¹⁸N in the p1/2–s1/2–d5/2 shell model with a surface delta force, spin 2

¹⁸N is modelled as one proton and five neutrons outside an inert ¹²C core, in the finite basis of the orbits 0p1/2, 1s1/2 and 0d5/2 at ε = 0, 3.1 and 3.9 MeV. They interact only through the surface delta force −4πA δ(Ω₁₂), with all radial integrals set to 1 and A = 0.8 MeV for pairs of isospin 0 and 1.2 MeV for isospin 1. Bound E, the lowest of the 79 levels with spin I = 2 and either parity.

After allowing for any numerical error, bounds are rounded outwards (lower ones down, upper ones up). Gaps come from the printed numbers, and each set of other percentages is rounded to sum to 100%, counting any unlisted rest.

Diagonal elements of the interaction V, in MeV:
p1/2–p1/2, J = 0, 1: −1.20, −0.80
p1/2–s1/2, J = 0, 1: −1.60, −1.07 (T = 0) and 0, −0.80 (T = 1)
p1/2–d5/2, J = 2, 3: −1.60, −0.91 (T = 0) and 0, −1.03 (T = 1)
s1/2–s1/2, J = 0, 1: −1.20, −0.80
s1/2–d5/2, J = 2, 3: −0.64, −1.60 (T = 0) and −1.44, 0 (T = 1)
d5/2–d5/2, J = 0…5: −3.60, −1.30, −0.82, −0.73, −0.34, −1.14
Between J = 0 pairs in p1/2, s1/2, d5/2, V ≈ [−1.20, −1.20, −2.08; −1.20, −1.20, −2.08; −2.08, −2.08, −3.60].

Average over all determinants of protons (p1/2)¹, neutrons (p1/2)² (s1/2)² (d5/2)¹. Pair counts times means of the unrounded V, isospin 0 then 1, are 1.5·(−0.800) + 1.5·(−1.200) for p1/2–p1/2, 1·(−1.200) + 5·(−0.600) for p1/2–s1/2, 0.5·(−1.200) + 2.5·(−0.600) for p1/2–d5/2, 1·(−1.200) for s1/2–s1/2 and 2·(−0.600) for s1/2–d5/2. With Σε = 10.1, this centroid, taken without regard to spin, is −1.60.

H is the sum over 15 pairs of V + (ε₁ + ε₂)/5, whose lowest eigenvalues, with their (J, T), are at least −4.886 (0⁺, 1), −1.403 (1⁺, 0), −0.981 (0⁻, 0) and −0.866 (3⁺, 0). So E ≥ 15·(−4.886) ≥ −73.29. By Yang's bound one pair state holds at most 6·16/(2·20) = 12/5 pairs, so filling the multiplets gives E ≥ (36/5)·(−4.886) + (36/5)·(−1.403) + (3/5)·(−0.981) ≥ −45.87.

Minimizing ⟨H⟩ over two-body density matrices that obey necessary conditions gives a lower bound. Coupled to good angular momentum, the matrix has 30 entries, with ⟨I²⟩ = 6 (which fixes the spin only on average) and ⟨T²⟩ ≥ 6. D, Q and G require ⟨O†O⟩ ≥ 0 for O = aa, a†a† and a†a, and T1 and T2 require ⟨O†O + OO†⟩ ≥ 0 for a†a†a† and a†a†a, in blocks labelled by the rank, parity and isospin of O. Where a row's optimum clearly violates a block not yet imposed, one is named. The last row gives up isospin averaging, to fix exactly Z = 1 valence proton.
conditions | blocks, largest size | E ≥ | gap | violated eigenvalue | time
D | 16, 3 | −48.73 | 1748% | G(1⁺, 0): −2.6 | 20 ms
DQ | 32, 3 | −47.85 | 1714% | G(1⁺, 0): −2.0 | 30 ms
DG | 36, 3 | −10.14 | 235% | T2(1/2⁻, 1/2): −0.20 | 30 ms
DQG | 52, 3 | −10.14 | 235% | T2(1/2⁻, 1/2): −0.20 | 40 ms
+T1 | 75, 8 | −10.14 | 235% | T2(1/2⁻, 1/2): −0.20 | 80 ms
+T2 | 102, 24 | −8.45 | 169% | – | 0.2 s
+sharp Z | 110, 48 | −6.25 | 82% | – | 1 s
From above, diagonalization in the better parity sector (152 states, 40 ms) gives −4.15. So −6.25 ≤ E ≤ −4.15 MeV, with the lower bound from the +sharp Z row, whose own certificate isn't printed. Gaps to that upper bound are shares of 2.55 MeV, the trial state's gain below the centroid.

In the trial state, the DQG certificate's squares make up its gap of 5.99 MeV (G 84%, D 16%). Of its 20 G blocks, these matter most. Listed, from unrounded values, are the lowest eigenvalue at the DQ optimum, the MeV lost if the block is dropped, its squares' value in the trial state, and the main transitions in its leading square.
block | eigenvalue | loss | value | transitions
(1⁺, 0) | −2.00 | 4.5 | 1.71 | 58% p1/2→p1/2, 42% d5/2→d5/2
(2⁻, 0) | −0.63 | 2.6 | 0.70 | 88% d5/2→p1/2, 12% p1/2→d5/2
(3⁺, 0) | −0.62 | 2.5 | 1.26 | 46% d5/2→s1/2, 29% s1/2→d5/2, 25% d5/2→d5/2
(1⁻, 0) | −1.97 | 1.3 | 0.41 | 66% s1/2→p1/2, 34% p1/2→s1/2
(0⁻, 0) | −1.97 | 1.1 | 0.08 | 99% s1/2→p1/2
(3⁻, 0) | −0.63 | 0.98 | 0.45 | 78% d5/2→p1/2, 22% p1/2→d5/2
(0⁺, 1) | −0.21 | 0.039 | 0.40 | 49% d5/2→d5/2, 29% s1/2→s1/2, 22% p1/2→p1/2

The orbits' occupations (uncertified), and the number of pairs in the fullest J = 0 isotriplet:
optimum | p1/2 | s1/2 | d5/2 | pairs
DQ | 2.00 | 1.94 | 2.06 | 12.00
DQG | 1.80 | 1.34 | 2.86 | 1.93
+T1 | 1.80 | 1.34 | 2.86 | 1.93
+T2 | 2.36 | 1.22 | 2.42 | 2.05
diagonalization | 2.73 | 1.16 | 2.11 | 1.49

With ⟨H⟩ ≤ −4.14 (just above the upper bound) added, the last rung proves that the lowest state has, on average, 1.26 to 3.01 nucleons in p1/2, 0.10 to 2.37 in s1/2 and 1.20 to 3.88 in d5/2.